The spatial extent of H₂NO⁺ from energy bounds alone

H₂NO⁺ is planar (yz), with N–O in that order along the twofold axis z. It has N–H = 1.06 Å, N–O = 1.17 Å and ∠HNO = 121°. Ĥ is the Coulomb Hamiltonian of 10 electrons (6 more are frozen) in 9 orbitals: 4a₁² 1b₂² 5a₁² 1b₁² 2b₂² of Hartree–Fock (RHF) in cc-pVDZ, and the 4 virtual combinations closest to the STO-3G space. Its rounded integrals define a finite-basis problem, not the continuum one. Energies are in mEh, with totals counted from E(RHF) = −130.081 Eh. The Fock levels are 4a₁ −1393 (53% on N), 1b₂ −1156 (55% on N), 5a₁ −1083 (71% on O), 1b₁ −959 (55% on N), 2b₂ −842 (73% on O), 2b₁ −195 (54% on O), 6a₁ 111 (67% on H), 3b₂ 228 (62% on H) and 7a₁ 441 (52% on N). Percentages are uncertified weights of orbitals on sets of like atoms and, below, of vectors in excitations i → a of the RHF determinant (only the largest are listed).

ψ is the lowest of 1408 ¹A₁ states (in C₂v), and A is the spatial extent, Σr² over the 10 active electrons, about the centre of nuclear charge (in a₀²). Operators are projected on these states. Enclose ⟨A⟩ in ψ from the concavity of the lowest energy of Ĥ + λA, using a sharp floor under the second level and these trial states, found anew at each λ in fixed orbitals: configuration interaction with at most a given number of unpaired electrons, the seniority. Bounds are rounded outwards. Widths are taken from the printed bounds; other table entries, intermediate steps and diagnostics use unrounded values.

As exceptions, the worked example's bounds on ⟨A⟩, its δ, each λ* and ratios quoted in the text come from the printed numbers. The Ritz bound U is rounded up, and Temple's L down.

Shell by shell, RHF gives 2×4.515 (4a₁) + 2×3.924 (1b₂) + 2×4.302 (5a₁) + 2×3.200 (1b₁) + 2×4.392 (2b₂) ≈ 40.67. A's spectrum lies between A₋ = 27.7 and A₊ = 62. With ψ as a trial state, the lowest ¹A₁ level of Ĥ + λ(A − 40.7) obeys E₀(λ) ≤ E₀(0) + λ(⟨A⟩ − 40.7). So ⟨A⟩ is enclosed by a Ritz bound U ≥ E₀(0) and Temple's L = E − σ²/(β − E) ≤ E₀(±λ), where E and σ are a trial state's mean energy and spread. β is the second level (at λ = 0, 89% 2b₂² → 2b₁²) rounded down, and is proved by an untimed Cholesky factorization after lifting the lowest state. λ is in mEh per a₀².

Seniority 4 (1036 functions) has U = −125.86. At λ = 10, L = −126.665 − 48.605²/(238 + 126.665) ≈ −133.15, so ⟨A⟩ ≥ 40.7 + (−133.15 + 125.86)/10 ≈ 39.9. At λ = −10, L = −130.744 − 54.802²/(261 + 130.744) ≈ −138.5, so ⟨A⟩ ≤ 40.7 + (−125.86 + 138.41)/10 ≈ 42.0.
λ | E | σ | β | L | ⟨A⟩
−50 | −211.04 | 98.6 | 211 | −234.08 | ≤ 42.9
−20 | −141.52 | 63.5 | 261 | −151.55 | ≤ 42.0
−10 | −130.74 | 54.8 | 261 | −138.41 | ≤ 42.0
−5 | −127.58 | 51.6 | 257 | −134.51 | ≤ 42.5
0 | −125.86 | 49.4 | 253 | −132.32 | –
5 | −125.57 | 48.4 | 246 | −131.88 | ≥ 39.4
10 | −126.66 | 48.6 | 238 | −133.15 | ≥ 39.9
20 | −132.93 | 52.4 | 218 | −140.76 | ≥ 39.9
50 | −182.04 | 79.9 | 127 | −202.70 | ≥ 39.1

Summed over excited states, the uncertified curvature −E₀″(0) is χ = 2×1.63²/640 (58% 2b₂ → 3b₂) + 2×1.90²/950 (49% 1b₂ → 3b₂) + 2×2.06²/1030 (24% 4a₁ → 6a₁) + 2×2.75²/1197 (24% 5a₁ 1b₁ → 2b₁ 7a₁) + … ≈ 0.0586. If the uncertainty δ = U − L(0) = 6.46 and χ stayed constant, ±λ would give a width of 2δ/λ + χλ, which is least, 1.7, at λ* = √(12.92/0.0586) ≈ 15. Of the actual 2.1, rounding aside, about 63% comes from the errors of L, 30% from curvature and the rest from the error of U.

For each trial space, trying round λ in a range set by λ*, the excitation gap and A's spread, and with the width in units of 0.247, the distance from RHF's 40.666 to the uncertified true 40.913:
trial | dimension | ms each | δ | λ* | best λ tried | lower | upper | width
RHF | 1 | <0.1 | 890 | 170 | ±50 | A₋ | A₊ | 140
seniority 0 | 126 | 0.7 | 320 | 100 | ±50 | A₋ | 55 | 110
seniority 2 | 476 | 8 | 270 | 96 | ±100 | 35 | 47 | 49
seniority 4 | 1036 | 87 | 6.5 | 15 | ±10 | 39.9 | 42.0 | 8.5
seniority 6 | 1366 | 200 | 2.5 | 9.2 | ±10 | 40.3 | 41.5 | 4.9

From seniority 4 to seniority 6, δ shrinks 2.6-fold and the width 1.8-fold. Every interval contains the RHF value, 40.67, so the direction of the correlation shift is not decided. Of the uncertified shift, 0.247, changes of occupation (chiefly 5a₁ −0.023, 1b₁ −0.094, 2b₁ +0.100, 6a₁ +0.021 and 3b₂ +0.026) supply 0.110. The other 0.137 is off-diagonal, A_pq times the density matrix, with its largest terms from 2b₂–3b₂ (2×2.16×0.0468 ≈ 0.20), 5a₁–6a₁ (2×1.19×0.0189 ≈ 0.045) and 1b₂–3b₂ (2×2.63×(−0.00672) ≈ −0.035).

Varying N–H, with new orbitals but λ kept near its best value above, seniority 6 gives:
N–H | RHF value | β − U | δ | λ | lower | upper
0.90 Å | 38.4 | 382 | 1.8 | ±10 | 38.09 | 38.82
1.06 Å | 40.67 | 379 | 2.5 | ±10 | 40.3 | 41.5
1.20 Å | 42.63 | 374 | 3.0 | ±10 | 42.4 | 43.9
1.40 Å | 45.52 | 347 | 3.5 | ±5 | 45.6 | 47.9
1.70 Å | 50.55 | 207 | 4.9 | ±5 | 51.9 | 55.9

So ⟨A⟩ rises at each step from 0.90 Å to 1.70 Å.